Ground-state conditions on ⟨X⟩ for the transverse-field Ising antiferromagnet on the pyrochlore lattice, h = 5

Spins 1/2 with Pauli matrices X, Y, Z sit on the infinite pyrochlore lattice (corner-sharing tetrahedra). Its 3D cell has four sites (A1 to A4), and A2(0,0,−1) is A2 shifted by (0,0,−1) cells. Each cell's twelve bonds are equivalent, with J = 1: A1–A2, A1–A2(0,0,−1), A1–A3, A1–A3(1,0,0), A1–A4, A1–A4(0,1,0), A2–A3, A2–A3(1,0,1), A2–A4, A2–A4(0,1,1), A3–A4, A3–A4(−1,1,0).
H = Σ J ZᵢZⱼ − h Σ Xᵢ counts each bond once, with h = 5. Bound x, the mean of ⟨X⟩ over the sites, from both sides, for every periodic state that has the least energy per site, e.

Bounds and ranges are rounded outwards (lower ends down, upper ends up). Widths and percentages come from the printed numbers.

Let z be the mean of ⟨ZZ⟩ over the bonds and x that of ⟨X⟩ over the sites. Then e = 3z − 5x. A ground state is stationary, ⟨[H, O]⟩ = 0 for any local O. It is also stable, ⟨P†[H, P]⟩ ≥ 0, as no local operator P can lower its energy (Bratteli–Kishimoto–Robinson). Both conditions are linear in the state, so they survive averaging over symmetries.

Call A1 site 0 and its neighbours A2, A3, A4, A2(0,0,−1), A3(1,0,0), A4(0,1,0) sites 1 to 6. Then
  [H, Z₀]/2i = 5Y₀
  [H, Y₀]/2i = −5Z₀ − X₀Z₁ − X₀Z₂ − X₀Z₃ − X₀Z₄ − X₀Z₅ − X₀Z₆
For P = aZ₀ + ibY₀, stability reads a²(5x) + 2ab(5) + b²(5x − 6z) ≥ 0 for all real a and b. So x > 0 and, since |⟨ZZ⟩| ≤ 1, the determinant gives 5x² + 6x ≥ 5. That alone proves x ≥ 0.566.
Stationarity of Y₀Z₁, with equivalent strings merged, is
  −x + 5⟨Y₀Y₁⟩ − 5z − 2⟨X₀Z₁Z₂⟩ − ⟨X₀Z₁Z₄⟩ − 2⟨X₀Z₁Z₅⟩ = 0.

Any state bounds e from above. These repeat a unit along the given cell vectors, perhaps with commuting or disjoint gates on top, so that interval arithmetic can evaluate them on the infinite lattice.
optimized unit | repeated by | e ≤
four unentangled spins | (1,0,0) (0,1,0) (0,0,1) | −5 + 10⁻⁶
four spins with 12 commuting gates exp(−iθSᶻSᶻ), one a bond, in local axes | (1,0,0) (0,1,0) (0,0,1) | −5.1228
one 16-site cluster | (1,1,1) (1,−1,1) (1,−1,−1) | −5.0813
one 16-site cluster joined by four 4-site gates | (1,1,1) (1,−1,1) (1,−1,−1) | −5.1239

The matrix ⟨P†Q⟩ over any list of operators is positive semidefinite in every state. A ground state averaged over symmetries keeps its energy, so entries can be equated under translations and 48 point operations, and many vanish or coincide by spin symmetries and time reversal. Optimizing over the remaining entries, or moments, is a semidefinite program, whose dual certificate is verified in interval arithmetic. The list is centred on A1, with 1 included, and reach is the sum of an operator's sites' distances from the centre, in bonds. This positivity uses X, Y, Z to reach 2 (75); H's own bond strings to reach 3 (30); other Pauli strings on bonds to reach 2 (96); products of spins two steps apart to reach 2 (243). Stability uses X, Y, Z to reach 2 (75); bond strings to reach 2 (108). The equations come from those short products O of two listed operators whose commutator needs no new moment. Each row minimizes and maximizes x, and also e where no trial energy is assumed.
row | constraints | moments | equations | x | width, of the possible 2 | e | seconds for x
1 | positivity, and e at most the unentangled state's | 744 | 0 | 0.914 to 1.000 | 4.3% | ≥ −5.1258 | 3
2 | positivity, and e at most the best trial state's | 744 | 0 | 0.973 to 0.984 | 0.55% | ≥ −5.1258 | 3
3 | positivity and stationarity, with no trial state | 744 | 14 | −0.955 to 0.980 | 97% | −5.1258 to 5.2159 | 2
4 | row 3, and stability for P on one site | 744 | 14 | 0.949 to 0.980 | 1.6% | −5.1258 to −5.0035 | 3
5 | row 3, and stability for sums of one-site operators | 799 | 27 | 0.977 to 0.980 | 0.15% | −5.1256 to −5.1185 | 3
6 | row 5, with bond strings in those sums | 1498 | 141 | 0.978 to 0.980 | 0.10% | −5.1256 to −5.1252 | 9
7 | row 6 without stationarity | 1498 | 0 | 0.978 to 0.980 | 0.10% | −5.1257 to −5.1251 | 10
8 | row 6, and e at most the best trial state's | 1498 | 141 | 0.978 to 0.980 | 0.10% | ≥ −5.1256 | 9
9 | row 8 with longer lists | 3367 | 270 | 0.978 to 0.979 | 0.050% | ≥ −5.1256 | 64

Row 9 takes X, Y, Z to reach 3 (219); H's own bond strings to reach 4 (48); other Pauli strings on bonds to reach 3 (240) for positivity and X, Y, Z to reach 3 (219) for stability. The trial energy alone (row 2) leaves a window of 0.011, stability and stationarity alone (row 6) leave 0.002, and together (row 8) they leave 0.002. With no wavefunction at all, the conditions prove e ≤ −5.1252, which beats every trial state here.

The rows' certificates aren't printed. Row 5 gives the best lower bound on e, and row 6 the best upper one. So −5.1256 ≤ e ≤ −5.1252. Diagonalizing 16 sites with periods (1,1,1) (1,−1,1) (1,−1,−1) gives an uncertified −5.1271, which the lower bound rules out for the infinite lattice.
The result is 0.978 ≤ x ≤ 0.979, from row 9. The unentangled state has 1.000, which is ruled out, and the best trial state has 0.980, which is ruled out. Row 8 also bounds other symmetry-averaged means:
mean | proved range
z | −0.078 to −0.076
ZZ on A1–A2(1,0,0) (2 steps apart) | 0.007 to 0.010
ZZ on A1–A1(1,0,0) (2 steps apart) | 0.006 to 0.010
ZZ on A1–A1(1,−1,0) (3 steps apart) | −0.006 to 0.003
ZZ on A1–A2(1,−1,0) (3 steps apart) | −0.007 to 0.006
ZZ on A1–A1(1,1,1) (4 steps apart) | −0.033 to 0.035

At other fields, row 6 needs no trial state to give:
h | x | e | width of e's range, relative to its lower end
2 | 0.904 to 0.918 | −2.2554 to −2.2444 | 0.49%
3 | 0.950 to 0.954 | −3.1896 to −3.1871 | 0.078%
4 | 0.969 to 0.970 | −4.1511 to −4.1502 | 0.022%
6 | 0.984 to 0.985 | −6.1076 to −6.1073 | 0.0049%
7 | 0.988 to 0.989 | −7.0941 to −7.0938 | 0.0042%
9 | 0.992 to 0.993 | −9.0752 to −9.0750 | 0.0022%